Limits on short-range order in an alloy on the trillium lattice

The infinite trillium lattice has sites (2,1,−1), (0,0,0), (−1,2,1), (1,−1,2), repeated with periods (4,0,0), (0,4,0) and (0,0,4), with metric R² = x² + y² + z². A fraction θ of the sites hold solute atoms (n = 1), and the rest host atoms (n = 0). Each symmetry class of pairs has a mean P = ⟨nᵢnⱼ⟩ and a Warren–Cowley parameter α = (P − θ²)/(θ − θ²).

class | R² | example | pairs per site
1 | 6 | (2,1,−1) to (0,0,0) | 3
2 | 14 | (0,0,0) to (3,2,1) | 6
3 | 16 | (0,0,0) to (4,0,0) | 3
4 | 22 | (0,0,0) to (−3,3,2) | 3

Bound α₄ from both sides, over all arrangements with (θ, α₁, α₂, α₃) = (1/4, 0.25, −0.15, −0.25), (1/4, 0.3, 0.4, −0.2), (1/5, −0.25, −0.2, 0.5), (1/4, 0.5, 0.1, 0.05) or (1/4, 0.25, −0.1, −0.25).

An inequality that holds in every state of a small cluster can be averaged over all the cluster's symmetry images. That makes it a linear constraint on the moments (θ, P₁, P₂, P₃, P₄) in any configuration, periodic or not. Below, a, b, c, … are the values on a cluster's sites, in order, and brackets give the classes of their pairs. Coexisting domains of periodic structures attain any weighted mean of their moments.

For (1/4, 0.25, −0.15, −0.25), P = (1 + 3α)/16.
Trivially P₁ ≥ 0, so α₁ ≥ −1/3. Let I be solute atoms only at (0,0,−8), (0,0,−4), (4,0,−4), (1,7,−2), (0,0,0), (4,0,0), (8,0,0), (−5,6,1), (1,7,2), (2,−3,3), (6,−3,3), (3,−2,9), with periods (4,4,4), (8,−12,8), (−12,8,8) (100-site cell, space group R32), with moments (3/25, 0, 0, 1/25, 1/20). Let II be solute atoms only where z ≡ 0 mod 3 (12-site cell, space group P4₁2₁2), with moments (1/3, 0, 1/9, 2/9, 2/9). The mixture (25/64) I + (39/64) II attains it.
On the pair a (2,1,−1), b (0,0,0) [in class 1], L₁ = ⟨b(1−a)⟩ = θ − P₁ ≥ 0.
P₁ = θ − L₁ ≤ 1/4, so α₁ ≤ 1. Let III be the pure host, with moments (0, 0, 0, 0, 0). Let IV be the pure solute, with moments (1, 1, 1, 1, 1). The mixture (3/4) III + (1/4) IV attains it.

Now fix α₁ = 0.25, so that P₁ = 7/64.
On the tetrahedron a (2,1,−1), b (0,0,0), c (−1,2,1), d (1,−1,2) [ab, bc, bd in class 1; ac, ad, cd in 2], the integer N = a−b+c+d has ⟨N⟩ = 2θ and ⟨N²⟩ = 4θ − 6P₁ + 6P₂, so N(N−1) ≥ 0 gives L₂ = θ − 3P₁ + 3P₂ ≥ 0.
P₂ = (3P₁ + L₂ − θ)/3 ≥ 5/192, so α₂ ≥ −7/36. Let V be solute atoms only where y + z ≡ 0 mod 8 (8-site cell, space group P222₁), with moments (1/4, 1/12, 0, 1/12, 1/12). Let VI be solute atoms only where y − z ≡ 0, 2, 6, 9, 12 mod 16 (16-site cell, space group P222₁), with moments (3/8, 1/6, 1/24, 5/24, 1/12). The mixture (5/16) III + (1/16) V + (5/8) VI attains it.
On (0,0,0), (3,2,1), (1,3,2) [bc in 1; ab, ac in 2], (b+c−a)(b+c−a−1) ≥ 0 gives L₃ = θ + P₁ − 2P₂ ≥ 0.
P₂ = (θ + P₁ − L₃)/2 ≤ 23/128, so α₂ ≤ 5/8. Let VII be solute atoms only where 2x + y + z ≡ 0, 1, 3 mod 8 (8-site cell, space group P4₃), with moments (1/2, 1/6, 1/3, 1/6, 1/6). The mixture (69/128) III + (27/64) VII + (5/128) IV attains it.

Now fix α₂ = −0.15, so that P₁ = 7/64 and P₂ = 11/320.
Trivially P₃ ≥ 0, so α₃ ≥ −1/3. Let VIII be solute atoms only where x − y + z ≡ 2 mod 8 (8-site cell, space group R32), with moments (1/8, 0, 0, 0, 0). Let IX be solute atoms only at (4,0,−4), (0,4,−4), (3,2,−3), (−1,6,−3), (1,3,−2), (−3,7,−2), (−2,−3,−1), (2,1,−1), (−4,−4,0), (0,0,0), (−1,−2,1), (7,6,1), (1,−1,2), (5,7,2), (2,−3,3), (6,5,3), (4,−4,4), (−4,4,4), (3,−2,5), (7,2,5), (5,−1,6), (−3,3,6), (6,1,7), (−2,5,7), with periods (12,0,0), (0,12,0), (0,0,12) (108-site cell, space group P4₁32), with moments (2/9, 1/9, 1/27, 0, 2/27). Let X be solute atoms only at (4,0,−8), (3,2,−7), (1,3,−6), (2,5,−5), (0,4,−4), (3,−2,−3), (5,−1,−2), (−2,1,−1), (0,0,0), (−1,2,1), (1,−1,2), (2,5,3), (4,4,4), (3,2,5), (5,3,6), (2,1,7), (0,0,8), (−1,−2,9), (5,−1,10), (−2,5,11), with periods (8,0,0), (0,8,0), (0,0,20) (80-site cell, space group P4₃), with moments (1/4, 1/10, 1/60, 0, 7/60). Let XI be solute atoms only where x − 2y − z ≡ 0, 1, 2 mod 12 (12-site cell, space group C2), with moments (1/3, 5/36, 1/18, 0, 5/36). The mixture (59/1240) VIII + (117/248) IX + (125/496) X + (567/2480) XI attains it.
On a (2,1,−1), b (0,0,0), c (−1,2,1), d (3,2,1), e (1,−1,2) [ab, ad, bc, be in 1; ac, ae, bd, ce, de in 2; cd in 3], N = a−b+c−d+e has ⟨N⟩ = θ and ⟨N²⟩ = 5θ − 8P₁ + 6P₂ − 2P₃, so N(N−1) ≥ 0 gives L₄ = 2θ − 4P₁ + 3P₂ − P₃ ≥ 0.
P₃ = 2θ − 4P₁ + 3P₂ − L₄ ≤ 53/320, so α₃ ≤ 11/20. Let XII be solute atoms only where z ≡ 0, 1 mod 5 (20-site cell, space group P4₃2₁2), with moments (2/5, 2/15, 1/15, 1/3, 0). Let XIII be solute atoms only where z ≡ 0, 1, 5 mod 6 (12-site cell, space group C222₁), with moments (1/2, 5/18, 1/6, 7/18, 1/18). The mixture (113/320) III + (103/200) VI + (29/320) XII + (33/800) XIII only reaches 437/900.

Now fix α₃ = −0.25, so that P₁ = 7/64, P₂ = 11/320 and P₃ = 1/64.
On the tetrahedron a (1,3,−2), b (2,1,−1), c (0,0,0), d (4,0,0) [ab, bc, bd in 1; ac in 2; cd in 3; ad in 4], N = a−b+c+d has ⟨N⟩ = 2θ and ⟨N²⟩ = 4θ − 6P₁ + 2P₂ + 2P₃ + 2P₄, so N(N−1) ≥ 0 gives L₅ = θ − 3P₁ + P₂ + P₃ + P₄ ≥ 0.
P₄ = 3P₁ + L₅ − θ − P₂ − P₃ ≥ 9/320, so α₄ ≥ −11/60. Let XIV be solute atoms only at (1,−1,−2), (2,1,−1), (0,0,0), (−1,−2,1), (1,7,2), (2,5,3), with periods (4,0,4), (4,8,0), (−4,4,8) (28-site cell, space group C2), with moments (3/14, 1/12, 1/84, 0, 1/21). Let XV be solute atoms only at (1,3,−6), (2,1,−5), (0,0,0), (−1,6,1), (1,−1,2), (2,1,3), (0,0,4), with periods (4,0,4), (4,8,0), (−4,4,8) (28-site cell, space group P1), with moments (1/4, 3/28, 1/42, 1/42, 1/21). Let XVI be solute atoms only at (4,−4,−4), (−4,0,−4), (3,6,−3), (−3,7,−2), (2,1,−1), (−2,5,−1), (−4,−4,0), (0,0,0), (4,0,0), (−4,4,0), (3,−2,1), (3,2,1), (−1,6,1), (7,6,1), (1,−1,2), (−3,7,2), (2,1,3), (−4,0,4), (7,2,5), (3,6,5), (−3,−1,6), (−3,3,6), (1,7,6), (5,7,6), (2,−3,7), (−2,1,7), (6,1,7), (2,5,7), with periods (12,0,0), (0,12,0), (0,0,12) (108-site cell, space group P2₁3), with moments (7/27, 1/9, 1/18, 1/27, 0). Let XVII be solute atoms only at (1,3,−2), (2,1,−1), (0,0,0), (−1,2,1), (7,2,1), (1,7,2), (−2,1,3), (0,0,8), with periods (4,0,4), (4,8,0), (−4,4,8) (28-site cell, space group C2), with moments (2/7, 5/42, 1/21, 0, 1/14). The mixture (763/15840) XIV + (357/1760) IX + (581/1320) XV + (489/3520) XVI + (5383/31680) XVII only reaches −2297/35640.
On (0,0,0), (4,0,0), (2,−3,3) [ab in 3; ac, bc in 4], (a+b−c)(a+b−c−1) ≥ 0 gives L₆ = θ + P₃ − 2P₄ ≥ 0.
P₄ = (θ + P₃ − L₆)/2 ≤ 17/128, so α₄ ≤ 3/8. Let XVIII be solute atoms only at (1,−1,−2), (0,0,0), (−1,2,1), (2,5,3), with periods (4,4,−4), (−4,4,4), (4,0,8) (24-site cell, space group P1), with moments (1/6, 1/24, 0, 0, 1/12). Let XIX be solute atoms only at (4,0,−4), (0,4,−4), (3,2,−3), (1,3,−2), (2,1,−1), (−2,5,−1), (0,0,0), (−1,−2,1), (1,−1,2), (5,3,2), (2,5,3), (4,4,4), (3,−2,5), (−1,2,5), (5,−1,6), (−2,1,7), with periods (8,0,0), (0,8,0), (0,0,12) (48-site cell, space group P4₁), with moments (1/3, 5/36, 5/72, 0, 1/6). Let XX be solute atoms only where y + z ≡ 0, 1, 7 mod 8 (8-site cell, space group P222₁), with moments (1/2, 1/3, 1/6, 1/6, 1/3). The mixture (419/4640) III + (183/1160) XVIII + (237/464) X + (171/1160) XIX + (3/32) XX only reaches 613/1740. These bounds on α₄ span 42% of a lone pair's range, −1/3 to 1.

For (1/4, 0.3, 0.4, −0.2), P = (1 + 3α)/16, so P₁ = 19/160, P₂ = 11/80 and P₃ = 1/40.
On a (1,−1,−2), b (2,1,−1), c (0,0,0), d (4,0,0), e (−1,2,1), f (3,2,1), g (2,1,3), add these lines, whose means follow the arrows:
  b + c + d + g → 4θ
  −(ac + bc + bd + df) → −4P₁
  −(ad + be + cf + cg + dg + eg) → −6P₂
  2cd + bg + ef → 4P₃
  ae + af → 2P₄
Over 2⁷ states the least sum is 0, so L₇ = 2θ − 2P₁ − 3P₂ + 2P₃ + P₄ ≥ 0.
P₄ = 2P₁ + 3P₂ + L₇ − 2θ − 2P₃ ≥ 1/10, so α₄ ≥ 1/5. Let XXI be solute atoms only where x + y − z ≡ 0 mod 3 (12-site cell, space group P321), with moments (1/3, 1/12, 1/6, 0, 0). Let XXII be solute atoms only where x + y − z ≡ 0, 6 mod 8 (8-site cell, space group R3), with moments (1/2, 1/4, 1/4, 0, 1/4). The mixture (9/20) III + (9/40) XXI + (3/10) XXII + (1/40) IV attains it.
On a (2,1,−1), b (0,0,0), c (4,0,0), d (1,−1,2), e (1,3,2) [ab, ac, bd in 1; ad, ae, be, cd in 2; bc, de in 3; ce in 4], N = a+b+c−d−e has ⟨N⟩ = θ and ⟨N²⟩ = 5θ + 2P₁ − 8P₂ + 4P₃ − 2P₄, so N(N−1) ≥ 0 gives L₈ = 2θ + P₁ − 4P₂ + 2P₃ − P₄ ≥ 0.
P₄ = 2θ + P₁ − 4P₂ + 2P₃ − L₈ ≤ 19/160, so α₄ ≤ 3/10. The mixture (81/160) III + (9/80) VII + (3/8) XXII + (1/160) IV attains it. These bounds on α₄ span 7.5% of a lone pair's range, −1/3 to 1. They rule out α₄ = 0.

For (1/5, −0.25, −0.2, 0.5), P = (1 + 4α)/25, so P₁ = 0, P₂ = 1/125 and P₃ = 3/25.
Trivially P₄ ≥ 0, so α₄ ≥ −1/4. Let XXIII be solute atoms only where z ≡ 0 mod 5 (20-site cell, space group P4₃2₁2), with moments (1/5, 0, 0, 2/15, 0). Let XXIV be solute atoms only where y − z ≡ 0, 6 mod 8 (8-site cell, space group P2₁2₁2), with moments (1/4, 0, 1/12, 1/12, 0). The mixture (8/125) VIII + (21/25) XXIII + (12/125) XXIV attains it.
On a (1,−1,−2), b (−2,1,−1), c (2,1,−1), d (0,0,0), e (4,0,0), f (0,4,0), g (−1,−2,1), k (−1,2,1), l (3,2,1), m (1,−1,2), o (1,3,2), p (2,1,3), r (0,0,4), add:
  2(a + b + d + g + l + o + p) → 14θ
  2(ce + fk + lo + lp + mr + op) + cl + ko + mp − (cd + dk + dm + el + fo + pr) → 9P₁
  2(ab + ag + bg + cf + ck + cm + em + km + kr) + dl + do + dp − (ep + fl + or) → 18P₂
  −2(am + bc + de + df + dr + gk) → −12P₃
  −2(ak + al + bm + bo + cg + eo + fp + gp + lr) → −18P₄
  cr + ek + fm − (ap + bl + go) → 0, in a further class 5, with R² = 30
  2(ef + er + fr) − 2(ao + bp + gl) → 0, in a further class 6, with R² = 32
Over 2¹³ states the least sum is 0, so L₉ = 14θ + 9P₁ + 18P₂ − 12P₃ − 18P₄ ≥ 0.
P₄ = (14θ + 9P₁ + 18P₂ − 12P₃ − L₉)/18 ≤ 94/1125, so α₄ ≤ 49/180. Let XXV be solute atoms only where y − z ≡ 0 mod 6 (12-site cell, space group C222₁), with moments (1/6, 0, 0, 1/18, 1/18). Let XXVI be solute atoms only where 4y + 3z ≡ 0, 17, 18, 19 mod 20 (20-site cell, space group P4₃), with moments (1/5, 0, 1/30, 1/15, 2/15). Let XXVII be solute atoms only where x ≡ 3 mod 4 (4-site cell, space group R32), with moments (1/4, 0, 0, 1/4, 0). The mixture (1/35) I + (72/175) XXV + (6/25) XXVI + (8/25) XXVII only reaches 57/560. These bounds on α₄ span 42% of a lone pair's range, −1/4 to 1.

For (1/4, 0.5, 0.1, 0.05), P = (1 + 3α)/16, so P₁ = 5/32, P₂ = 13/160 and P₃ = 23/320.
On a cluster of 17 sites, optimized weights (not listed), checked on all 2¹⁷ states, give L₁₀ = 34θ − 86P₁ + 28P₂ + 21P₃ + 17P₄ ≥ 0.
P₄ = (86P₁ + L₁₀ − 34θ − 28P₂ − 21P₃)/17 ≥ 369/5440, so α₄ ≥ 29/1020. Let XXVIII be solute atoms only at (2,1,−5), (3,2,−3), (1,3,−2), (2,1,−1), (0,0,0), (0,4,0), (−1,−2,1), (−1,2,1), (3,2,1), (−3,−1,2), (1,−1,2), (1,3,2), (−2,1,3), (2,1,3), (−4,0,4), (0,0,4), with periods (8,8,0), (8,0,8), (0,8,8) (64-site cell, space group C2), with moments (1/4, 7/48, 7/96, 13/192, 11/192). Let XXIX be solute atoms only where y − z ≡ 0, 1, 2 mod 12 (12-site cell, space group C222₁), with moments (1/3, 2/9, 1/9, 1/9, 1/6). Let XXX be solute atoms only at (1,−1,−2), (2,1,−1), (0,−4,0), (0,0,0), (4,0,0), (−1,−2,1), (3,−2,1), (3,2,1), (1,−1,2), (5,−1,2), (2,1,3), (6,1,3), with periods (4,4,4), (4,4,−8), (4,−8,4) (36-site cell, space group P3₂12), with moments (1/3, 2/9, 5/36, 1/9, 1/9). The mixture (107/800) III + (63/800) IX + (9/25) XXVIII + (21/80) XXIX + (33/200) XXX only reaches 5/36.
P₄ = (θ + P₃ − L₆)/2 ≤ 103/640, so α₄ ≤ 21/40. The mixture (195/448) III + (51/560) XVIII + (3/448) XXVI + (43/1120) XXII + (3/7) XX attains it. These bounds on α₄ span 37% of a lone pair's range, −1/3 to 1. They rule out α₄ = 0.

For (1/4, 0.25, −0.1, −0.25), P = (1 + 3α)/16, so P₁ = 7/64, P₂ = 7/160 and P₃ = 1/64.
On a (4,0,0), b (0,4,0), c (4,4,0), d (3,2,1), e (1,3,2), f (2,1,3), g (0,0,4), k (4,0,4), l (0,4,4), add:
  d + e + f → 3θ
  −(ad + be + cd + de + df + ef + el + fg + fk) → −9P₁
  ac + ak + bc + bl + gk + gl → 6P₃
  ae + bf + cf + dg + dl + ek → 6P₄
Over 2⁹ states the least sum is 0, so L₁₁ = θ − 3P₁ + 2P₃ + 2P₄ ≥ 0.
P₄ = (3P₁ + L₁₁ − θ − 2P₃)/2 ≥ 3/128, so α₄ ≥ −5/24. The mixture (1897/15840) XIV + (219/880) IX + (7/660) XV + (1461/3520) XVI + (6517/31680) XVII only reaches −4403/35640.
P₄ = (θ + P₃ − L₆)/2 ≤ 17/128, so α₄ ≤ 3/8. The mixture (671/4640) III + (237/1160) XVIII + (93/464) X + (207/580) XIX + (3/32) XX only reaches 637/1740. These bounds on α₄ span 44% of a lone pair's range, −1/3 to 1.

The searches whose results were kept took 5 s.